Temple–Kato bounds from the top down for a linear rotor in an axial field

(a) A linear rotor has H = L² + V with V = −2 cos θ + (1/4) cos²θ + 4 cos³θ, in units of its rotational constant. E₀ < E₁ < … are its levels with L_z = 1. Starting from a crude lower bound on E₂, enclose E₁ and then E₀.
(b) As in (a), with V = −2 cos θ + cos²θ + 4 cos³θ.
(c) As in (a), with V = −2 cos θ + 9 cos²θ + 4 cos³θ.

Bounds are rounded outwards (lower ones down, upper ones up), and energy variances are rounded up. Gaps and percentages come from the rounded numbers as printed.

(a) Writing ψ = f(θ) sin θ e^(iϕ) turns H into −∇² + V on f, where ∇²f = f″ + 3f′ cot θ, with weight sin³θ, and V gains the constant 2. With c = cos θ ∈ [−1, 1] and the constant 2 included, V = 4c³ + c²/4 − 2c + 2.

Without V, level n is n(n + 3). Since
  V − 1/4 = 4c³ + c²/4 − 2c + 7/4 = (c + 1)[4(c − 15/32)² + 223/256] ≥ 0
min–max gives E₂ ≥ 10 + 1/4 = 41/4.

Write η for a state's mean energy and σ² for its variance. For χ = c, (H − 6)χ = 4c⁴ + c³/4 − 2c². Averaging over the normalized measure, ⟨cⁿ⁺²⟩/⟨cⁿ⟩ = (n + 1)/(n + 5) and odd moments vanish, so ⟨c²⟩ = 1/5, ⟨c⁴⟩ = 3/35, ⟨c⁶⟩ = 1/21 and ⟨c⁸⟩ = 1/33. Then
  ‖χ‖² = ⟨c²⟩ = 1/5
  (χ, (H − 6)χ) = ⟨4c⁵ + c⁴/4 − 2c³⟩ = 3/140
  ‖(H − 6)χ‖² = ⟨16c⁸ + 2c⁷ − 255c⁶/16 − c⁵ + 4c⁴⟩ = 16/33 − 85/112 + 12/35 = 1271/18480
so η₁ = 6 + (3/140)/(1/5) = 171/28 and σ₁² = (1271/18480)/(1/5) − (3/28)² = 1075/3234. As (H − E₁)(H − 41/4) ≥ 0, E₁ ≥ 171/28 − (1075/3234)/(41/4 − 171/28) = 23071/3828 > 6.026.

Now E₁ ≥ 6 serves in Temple's inequality for the lowest level. For f = 1, (H − 2)f = 4c³ + c²/4 − 2c. With the same moments,
  (f, (H − 2)f) = ⟨4c³ + c²/4 − 2c⟩ = 1/20
  ‖(H − 2)f‖² = ⟨16c⁶ + 2c⁵ − 255c⁴/16 − c³ + 4c²⟩ = 16/21 − 153/112 + 4/5 = 47/240
so η = 2 + 1/20 = 41/20 and σ² = 47/240 − (1/20)² = 29/150. Thus E₀ ≥ 41/20 − (29/150)/(6 − 41/20) = 1897/948 > 2.001.

Since E₀ ≤ 41/20, also (H − 41/20)(H − E₁) ≥ 0, and χ gives Kato's E₁ ≤ 171/28 + (1075/3234)/(171/28 − 41/20) = 14501/2343 < 6.190.

So 2.001 ≤ E₀ ≤ 2.050, a gap of 1.3% of the height above the bottom of the well (3.79). Numerically (uncertified) E₀ ≈ 2.0360. On the same scale the lower bound misses it by 0.92%, and the upper by 0.37%. The interval 6.026 ≤ E₁ ≤ 6.190, around the numerical 6.0858, is 4.0% of the numerical spacing.

(b) With c = cos θ ∈ [−1, 1] and the constant 2 included, V = 4c³ + c² − 2c + 2.

Without V, level n is n(n + 3). Since
  V − 1 = 4c³ + c² − 2c + 1 = (c + 1)[4(c − 3/8)² + 7/16] ≥ 0
min–max gives E₂ ≥ 10 + 1 = 11.

For χ = c, (H − 6)χ = 4c⁴ + c³ − 2c². Averaging over the normalized measure, ⟨cⁿ⁺²⟩/⟨cⁿ⟩ = (n + 1)/(n + 5) and odd moments vanish, so ⟨c²⟩ = 1/5, ⟨c⁴⟩ = 3/35, ⟨c⁶⟩ = 1/21 and ⟨c⁸⟩ = 1/33. Then
  ‖χ‖² = ⟨c²⟩ = 1/5
  (χ, (H − 6)χ) = ⟨4c⁵ + c⁴ − 2c³⟩ = 3/35
  ‖(H − 6)χ‖² = ⟨16c⁸ + 8c⁷ − 15c⁶ − 4c⁵ + 4c⁴⟩ = 16/33 − 5/7 + 12/35 = 131/1155
so η₁ = 6 + (3/35)/(1/5) = 45/7 and σ₁² = (131/1155)/(1/5) − (3/7)² = 620/1617. As (H − E₁)(H − 11) ≥ 0, E₁ ≥ 45/7 − (620/1617)/(11 − 45/7) = 1675/264 > 6.344.

Now E₁ ≥ 19/3 serves in Temple's inequality for the lowest level. For f = 1, (H − 2)f = 4c³ + c² − 2c. With the same moments,
  (f, (H − 2)f) = ⟨4c³ + c² − 2c⟩ = 1/5
  ‖(H − 2)f‖² = ⟨16c⁶ + 8c⁵ − 15c⁴ − 4c³ + 4c²⟩ = 16/21 − 9/7 + 4/5 = 29/105
so η = 2 + 1/5 = 11/5 and σ² = 29/105 − (1/5)² = 124/525. Thus E₀ ≥ 11/5 − (124/525)/(19/3 − 11/5) = 15/7 > 2.142.

Since E₀ ≤ 11/5, also (H − 11/5)(H − E₁) ≥ 0, and χ gives Kato's E₁ ≤ 45/7 + (620/1617)/(45/7 − 11/5) = 7960/1221 < 6.520.

So 2.142 ≤ E₀ ≤ 2.200, a gap of 1.8% of the height above the bottom of the well (3.18). Numerically (uncertified) E₀ ≈ 2.1818. On the same scale the lower bound misses it by 1.3%, and the upper by 0.57%. The interval 6.344 ≤ E₁ ≤ 6.520, around the numerical 6.4055, is 4.2% of the numerical spacing.

(c) With c = cos θ ∈ [−1, 1] and the constant 2 included, V = 4c³ + 9c² − 2c + 2.

Without V, level n is n(n + 3). Since
  V − 9/5 = 4c³ + 9c² − 2c + 1/5 = 5(c − 1/5)² + 4c²(c + 1) ≥ 0
min–max gives E₂ ≥ 10 + 9/5 = 59/5.

For χ = c, (H − 10)χ = 4c⁴ + 9c³ − 2c² − 4c. Averaging over the normalized measure, ⟨cⁿ⁺²⟩/⟨cⁿ⟩ = (n + 1)/(n + 5) and odd moments vanish, so ⟨c²⟩ = 1/5, ⟨c⁴⟩ = 3/35, ⟨c⁶⟩ = 1/21 and ⟨c⁸⟩ = 1/33. Then
  ‖χ‖² = ⟨c²⟩ = 1/5
  (χ, (H − 10)χ) = ⟨4c⁵ + 9c⁴ − 2c³ − 4c²⟩ = 27/35 − 4/5 = −1/35
  ‖(H − 10)χ‖² = ⟨16c⁸ + 72c⁷ + 65c⁶ − 68c⁵ − 68c⁴ + 16c³ + 16c²⟩ = 16/33 + 65/21 − 204/35 + 16/5 = 157/165
so η₁ = 10 + (−1/35)/(1/5) = 69/7 and σ₁² = (157/165)/(1/5) − (1/7)² = 7660/1617. As (H − E₁)(H − 59/5) ≥ 0, E₁ ≥ 69/7 − (7660/1617)/(59/5 − 69/7) = 4162/561 > 7.418.

Now E₁ ≥ 22/3 serves in Temple's inequality for the lowest level. For f = 1 − c²/2, (H − 4)f = −2c⁵ − 9c⁴/2 + 5c³ + 5c² − 2c − 1. With ⟨c¹⁰⟩ = 3/143 as well,
  ‖f‖² = ⟨c⁴/4 − c² + 1⟩ = 3/140 − 1/5 + 1 = 23/28
  (f, (H − 4)f) = ⟨c⁷ + 9c⁶/4 − 9c⁵/2 − 7c⁴ + 6c³ + 11c²/2 − 2c − 1⟩ = 3/28 − 3/5 + 11/10 − 1 = −11/28
  ‖(H − 4)f‖² = ⟨4c¹⁰ + 18c⁹ + c⁸/4 − 65c⁷ − 12c⁶ + 72c⁵ + 14c⁴ − 30c³ − 6c² + 4c + 1⟩ = 12/143 + 1/132 − 4/7 + 6/5 − 6/5 + 1 = 6247/12012
so η = 4 + (−11/28)/(23/28) = 81/23 and σ² = (6247/12012)/(23/28) − (11/23)² < 0.405. Thus E₀ ≥ 81/23 − 0.405/(22/3 − 81/23) > 3.415.

Since E₀ ≤ 81/23, also (H − 81/23)(H − E₁) ≥ 0, and χ gives Kato's E₁ ≤ 69/7 + (7660/1617)/(69/7 − 81/23) = 17848/1683 < 10.605.

So 3.415 ≤ E₀ ≤ 3.522, a gap of 3.0% of the height above the bottom of the well (3.60). Numerically (uncertified) E₀ ≈ 3.4916. On the same scale the lower bound misses it by 2.1%, and the upper by 0.84%. The interval 7.418 ≤ E₁ ≤ 10.605, around the numerical 9.5516, is 53% of the numerical spacing.